A strict-correlation bound on the ground state of six electrons hopping on 11 sites in a row

A finite lattice model has six spin-polarized electrons, at most one per site. The sites are at A 0, B 1, C 2, D 3, E 4, F 5, G 6, H 7, J 8, K 9, L 10. The Coulomb pair energy 100/r is rounded to w = 100, 50, 33, 25, 20, 17, 14, 13, 11, 10 at distances r = 1, 2, 3, 4, 5, 6, 7, 8, 9, 10. A uniform field, adding 30 per unit of the first coordinate, gives the rounded site energies v = A 0, B 30, C 60, D 90, E 120, F 150, G 180, H 210, J 240, K 270, L 300. With n_i counting the particles on site i, the Hamiltonian is Ĥ = T + Σ v_i n_i + W, where W is the total repulsion and T hops with amplitude −t = −10 along the bonds AB, BC, CD, DE, EF, FG, GH, HJ, JK, KL. E₀ is its lowest eigenvalue.

Bounds are rounded outwards (lower ones down, upper ones up). Gaps come from the printed numbers.

The pair energies are
    B   C   D   E   F   G   H   J   K   L
A 100  50  33  25  20  17  14  13  11  10
B     100  50  33  25  20  17  14  13  11
C         100  50  33  25  20  17  14  13
D             100  50  33  25  20  17  14
E                 100  50  33  25  20  17
F                     100  50  33  25  20
G                         100  50  33  25
H                             100  50  33
J                                 100  50
K                                     100

Upper bounds. Without hopping, the best configuration (list of occupied sites) is ABCEGJ, with repulsion 589 and site energy 630, so E₀ ≤ 1219. A trial vector from diagonalizing 462 states gives E₀ ≤ 1191.92, with ⟨n⟩ = A 1.00, B 1.00, C 0.91, D 0.24, E 0.83, F 0.19, G 0.76, H 0.11, J 0.46, K 0.44, L 0.06. Gaps are relative to the 27.08 that hopping gains.

Lower bounds. For any potential u, Ĥ = (T + Σ (v_i + u_i) n_i) + (W − Σ u_i n_i). The first part describes free fermions, and is at least the sum of its lowest filled levels, which are rounded down here. The second is classical, and is at least its minimum over the 462 configurations.
1. Take u = 0. The filled levels sum to −3.17 + 29.83 + 59.99 + 89.99 + 119.99 + 150.00 = 446.63. The classical minimum is 437, at ACEGJL. So E₀ ≥ 883.63 (gap 1138%).
2. Take u = −v, which leaves bare hopping. The filled levels sum to −19.32 − 17.33 − 14.15 − 10.00 − 5.18 + 0.00 = −65.98. The classical minimum is 589 + 630 = 1219, at ABCEGJ. So E₀ ≥ 1153.02 (gap 144%).
3. Take the mean field of the trial occupations, Σ_{j≠i} w_ij ⟨n_j⟩, rounded and shifted: u = (60, 121, 114, 168, 65, 135, 34, 94, 26, 1, 0). The filled levels sum to 58.90 + 148.12 + 176.57 + 182.90 + 211.59 + 256.08 = 1034.16. The classical minimum is 472 − 578 = −106, at ABDFHL. So E₀ ≥ 928.16 (gap 974%).
4. Maximize over u, which is Kohn–Sham theory with the strictly correlated functional, and round: u = (126, 203, 215, 198, 164.5, 140, 104.5, 85, 56, 28, 0). The filled levels sum to 125.06 + 231.54 + 267.78 + 272.29 + 278.70 + 283.24 = 1458.61. The classical minimum is 687 − 967 = −280, at ABCDFH (tied with ABCDFJ, ABCEGJ, ABCEGK, ABDFHK, ABDFHL, ACDFHK, BCDFHK and BCDFHL). So E₀ ≥ 1178.61 (gap 49%).

Before u is rounded, mixtures of the free ground states and of the classical minima share one density, A 1.00, B 1.00, C 0.84, D 0.35, E 0.65, F 0.35, G 0.65, H 0.28, J 0.40, K 0.37, L 0.12 (uncertified; rounding makes them total 6.01). The determinant of the filled levels is itself a trial state, with energy at most 1201.6. The gap of 13.31 has two sources: the trial vector lies 5.20 above step 4's sum of levels and 8.11 above its classical minimum. Eight of the vector's likeliest configurations are
configuration | repulsion W | Σu | W − Σu above its minimum | probability
ABCEGJ | 589 | 869 | 0 | 0.275
ABCEGK | 561 | 841 | 0 | 0.271
ABCEFJ | 638 | 904.5 | 13.5 | 0.051
ABCDGJ | 642 | 902.5 | 19.5 | 0.037
ABCEHK | 550 | 821.5 | 8.5 | 0.036
ABCEGL | 546 | 813 | 13 | 0.035
ABCDFJ | 658 | 938 | 0 | 0.035
ABDEGK | 555 | 824 | 11 | 0.033

Changing the hopping, with u optimized anew and each gap relative to that hopping's gain:
t | E₀ ≥, with u = 0 | E₀ ≥, best u | E₀ ≤ | gap
2 | 886.8 | 1213.87 | 1216.92 | 147%
5 | 886.1 | 1201.63 | 1209.70 | 87%
10 | 883.6 | 1178.61 | 1191.92 | 49%
20 | 873.6 | 1127.63 | 1147.62 | 28%
50 | 803.7 | 962.46 | 990.42 | 12%
200 | −33.3 | 26.76 | 69.28 | 3.7%